Stark shift of singlet GeCl₂ at 80 kV/cm

Treat singlet GeCl₂ as a rigid rotor with principal axes a, b and c, ignoring nuclear spin. Its calculated dipole (B3LYP/def2-TZVPPD) is 2.17 D along the b axis. With no angular momentum about the field, a state is a function of the field's direction n = (x, y, z) in the frame (a, b, c). In GHz, with its rounded rotational constants, a coupling of 0.5034 per D·kV/cm and L = −i n×∇ on the unit sphere,

H = 7.12 L_x² + 2.5 L_y² + 1.85 L_z² − 87.4y.

Bound its lowest eigenvalue E, and how well 80 kV/cm orients the dipole. All claims are about this model, not about experiment.

Bounds, including derived ones and any figure marked "at least", are rounded outwards (lower ones down, upper ones up). Gaps and percentages come from the printed bounds.

The field term alone gives E ≥ −87.4. To use the kinetic energy, take Barta's bound E ≥ min Hψ/ψ with ψ = exp(k·n). The linear part of this local energy is (8.97k_y − 87.4)y, when k_x = k_z = 0, and the rest is −7.12(n×k)_x² − 2.5(n×k)_y² − 1.85(n×k)_z². Cancelling the linear part, with k ≈ (0, 9.74, 0), proves E ≥ −676, worse than before. The better choice k = (0, 2.3, 0) has

Hψ/ψ ≈ −66.769y − 9.787x² − 37.665z².

Add 37.67(x² + y² + z² − 1), which is zero, and complete the squares:

27.88x² + 37.67(y − 0.8862)² + 0.0052z² − 67.257.

Done in exact fractions, this gives E ≥ −67.26.

From above, k = (0, 3, 0) has |⟨n⟩| = coth 2|k| − 1/(2|k|) = 0.833346, with |k| = 3.00000, and energy (0.833346/3.00000)(4.485·3² − 87.4·3). Hence E ≤ −61.62.

For a convergent ladder, keep the spherical harmonics up to J, and within the rest replace the field term by its minimum, −87.4. That lowers H and leaves only shell J + 1 coupled; higher shells lie above 1.85(J + 2)(J + 3) − 87.4. At J = 0 the coupled levels solve E = −87.4²/[3(−78.43 − E)], the rest of shell 1 lies at −83.05 and −77.78, and the bound is the least of all these.

J | lower | Ritz (upper) | gap/|E| | time
0 | −104 | 0 | 166% | 4 ms
1 | −92 | −46 | 74% | 9 ms
2 | −80 | −58 | 35% | 7 ms
3 | −67.7 | −61.7 | 9.6% | 5 ms
4 | −62.79 | −62.37 | 0.67% | 8 ms
5 | −62.502 | −62.475 | 0.043% | 9 ms
6 | −62.4869 | −62.4854 | 0.0024% | 10 ms
7 | −62.486178 | −62.486118 | 9.6×10⁻⁵% | 10 ms
8 | −62.486155 | −62.486152 | 4.8×10⁻⁶% | 20 ms

So the exponentials miss E by 7.6% from below and 1.4% from above, and the ladder passes them at J = 4 and J = 3. Second-order perturbation theory, −(87.4²/8.97)/3 = −284, is too low by at least 220. Harmonic libration about the field, with quanta 17.98 and 35.28, gives half their sum less 87.4, or −60.77, too high by at least 1.7.

E is concave in the field, and its slope against the relative field is −87.4⟨cos⟩, for the angle between dipole and field. At 79.2 and 80.8 kV/cm it is at least −61.74615 and −63.22684, against at most −62.48615 midway. So (−61.74615 + 62.48615)/0.01 ≤ 87.4⟨cos⟩ ≤ (−62.48615 + 63.22684)/0.01, and for singlet GeCl₂ ⟨cos⟩ lies in [0.84668, 0.84748]. The next eigenvalue of this H, 4.35 above E without a field, lies in [−44.78088, −44.78082] by the last row's matrices, which is 17.7052 to 17.7054 above it.

Gaps and ratios use the printed bounds unless stated. Intermediate decimals and uncertified values are each rounded from full precision. The comparisons with E use the table's best bounds, which are tighter than the worked exponentials'.